Boundary terms in a cluster bound for the spinless t–V model on the tetramerized chain at n = 1/2

Spinless fermions move on an infinite one-dimensional lattice with sites A, B, C and D in each cell. Each cell's bonds, with the far end's cell offset in brackets, are of three types:
  α (in tetramers): A–B, C–D, with t = 1, V = 6
  β (in tetramers): B–C, with t = 1, V = 6
  γ (between tetramers): D–A(1), with t = 0.5, V = 3
Each site has two bonds.

  H = Σ_bonds [−t T_ij + V q_i q_j],

with T_ij = c†_i c_j + h.c. and q_i = n_i − ½. There are n = 1/2 fermions per site, or 2 per cell, and e is the ground-state energy per site.

Take the cluster A0 B0 C0 D0 A1 B1 C1 D1 A2, with sites numbered 1 to 9 in that order. Sites are named by position, so B1 is site B of cell 1. Which equalities between the means of equivalent operators raise its lower bound on e most, starting from equal weights?

Bounds are rounded outwards (lower ones down, upper ones up). Gaps and percentages come from the printed numbers.

Averaging a ground state over the lattice's symmetries keeps its energy and gives equivalent terms equal means. The equivalent sites are A ~ D and B ~ C. So if a cluster operator h has the same total coefficient, for each type of term, as one cell of H, then 4e = ⟨h⟩, which is at least the lowest level λ of h over all sectors of particle number. Particle–hole symmetry makes a chemical potential unnecessary. A cluster's means refer to the lowest state of h, or to a mixture if there are several. The cluster has the bonds α 12 34 56 78, β 23 67, γ 45 89. Equal weights give
  h = −0.5(T_12 + T_23 + T_34 + T_56 + T_67 + T_78) − 0.25(T_45 + T_89) + 3(q_1 q_2 + q_2 q_3 + q_3 q_4 + q_5 q_6 + q_6 q_7 + q_7 q_8) + 1.5(q_4 q_5 + q_8 q_9),
and e ≥ −1.49823. The largest sector has 126 states. Some of the means that should agree are (uncertified)
  T_12 0.669, T_34 0.577, T_56 0.496, T_78 0.451;
  T_23 0.245, T_67 0.282;
  q_2 q_3 −0.176, q_6 q_7 −0.199;
  T_45 0.135, T_89 0.304;
  q_4 q_5 −0.164, q_8 q_9 −0.214.

Upper bounds come from trial states. Uncorrelated sites, filled at random, have energy 0. A Hartree–Fock state (densities that differ by up to 0.90 on equivalent sites) gives e ≤ −1.46724. A matrix-product state of bond dimension 16 gives e ≤ −1.47547. A gap is the distance from a lower bound to −1.47547, relative to the energy 1.47547 gained over the uncorrelated sites.

If operators F and G are equivalent in the lattice, a multiple of F − G may be added to h, and the best one forces ⟨F⟩ = ⟨G⟩. For the five types of operator whose means disagree most, among simple ones on up to three orbitals, imposing just the most violated relation gives
  T_12 − T_78, with mean 0.218: e ≥ −1.49367;
  T_89 − T_45, with mean 0.169: e ≥ −1.49605;
  T_58 − T_14, with mean 0.066: e ≥ −1.49764;
  q_2 q_5 − q_6 q_9, with mean 0.051: e ≥ −1.49354;
  q_4 q_5 − q_8 q_9, with mean 0.050: e ≥ −1.49297.
Each step below makes such trials and keeps the best, reoptimizing all coefficients. An arrow is a translation, and ~ another symmetry.
step | F | G | their sites | ⟨F⟩, ⟨G⟩ before | both after | lower bound | its rise as a share of the starting gap
1 | q_4 q_5 | q_8 q_9 | D0 A1 → D1 A2 | −0.164, −0.214 | −0.188 | −1.49297 | 23%
2 | T_12 | T_56 | A0 B0 → A1 B1 | 0.640, 0.470 | 0.543 | −1.48975 | 14%
3 | q_5 q_8 | q_1 q_4 | A1 D1 → A0 D0 | −0.171, −0.196 | −0.186 | −1.48567 | 18%
4 | T_89 | T_45 | D1 A2 → D0 A1 | 0.203, 0.138 | 0.166 | −1.48524 | 1.9%
5 | q_2 q_5 | q_4 q_7 | B0 A1 ~ D0 C1 | −0.157, −0.163 | −0.160 | −1.48515 | 0.4%
6 | q_5 q_6 | q_1 q_2 | A1 B1 → A0 B0 | −0.236, −0.240 | −0.238 | −1.48487 | 1.2%
7 | T_23 | T_67 | B0 C0 → B1 C1 | 0.284, 0.244 | 0.265 | −1.48385 | 4.5%
8 | T_78 | T_34 | C1 D1 → C0 D0 | 0.542, 0.527 | 0.534 | −1.48374 | 0.5%
9 | T_69 | T_47 | B1 A2 ~ D0 C1 | −0.016, −0.022 | −0.019 | −1.48374 | 0%

At step 3 the largest mismatch, 0.134 between T_89 and T_45, would have gained 0.00148, against 0.00408 for the one kept. Steps 3, 5 and 9 bring in operators that h did not contain. Rounded to three decimals, the final certificate adds to h
  1.004(q_4 q_5 − q_8 q_9) + 0.26(T_12 − T_56) + 0.649(q_5 q_8 − q_1 q_4) + 0.103(T_89 − T_45) + 0.105(q_2 q_5 − q_4 q_7) + 2.347(q_5 q_6 − q_1 q_2) + 0.181(T_23 − T_67) + 0.06(T_78 − T_34) + 0.007(T_69 − T_47).
With 0, 1, 2, … fermions the lowest levels are about 5.25, 0.12, −3.15, −5.65, −5.935, −5.935, −5.65, −3.15, 0.12, 5.25. The proved minimum gives e ≥ −5.93493/4 ≥ −1.48374.

Optimizing the weights of H's terms imposes 10 relations and gives −1.48371. Whole families add to that:
family | more relations | lower bound | share of that gap closed
+ q_i q_j | 13 | −1.48369 | 0.2%
+ q_k T_ij | 48 | −1.48369 | 0.2%
+ the families on up to two orbitals together | 17 | −1.48369 | 0.2%
+ the families on up to three orbitals together | 65 | −1.48367 | 0.5%
The single families' largest mismatches at the optimized weights are q_5 q_8 −0.1860 against q_1 q_4 −0.1862; q_6 T_15 −0.007 against q_3 T_48 −0.008.
The family T_ij, with four relations, gains next to nothing alone and has no row. The last row took 0.7 s from a warm start, and the nine chosen relations reach 99.5% of its gain over their starting point.

The gap 0.00820 of the best bound splits among the terms of H by the difference of their uncertified means:
term | coefficient per site | mean in the bound | in the best trial state | part of the gap
T_ij on α bonds | −0.5 | 0.5344 | 0.4872 | 0.0236
q_i q_j on α bonds | 3 | −0.23709 | −0.23705 | 0.0001
T_ij on β bonds | −0.25 | 0.2643 | 0.2678 | −0.0009
q_i q_j on β bonds | 1.5 | −0.1919 | −0.1984 | −0.0098
T_ij on γ bonds | −0.125 | 0.1460 | 0.1424 | 0.0005
q_i q_j on γ bonds | 0.75 | −0.1774 | −0.1844 | −0.0053

Result: −1.48367 ≤ e ≤ −1.47547, a gap of 0.56%. The lower bound comes from adding the families on up to three orbitals together, by a separate certificate that is not shown.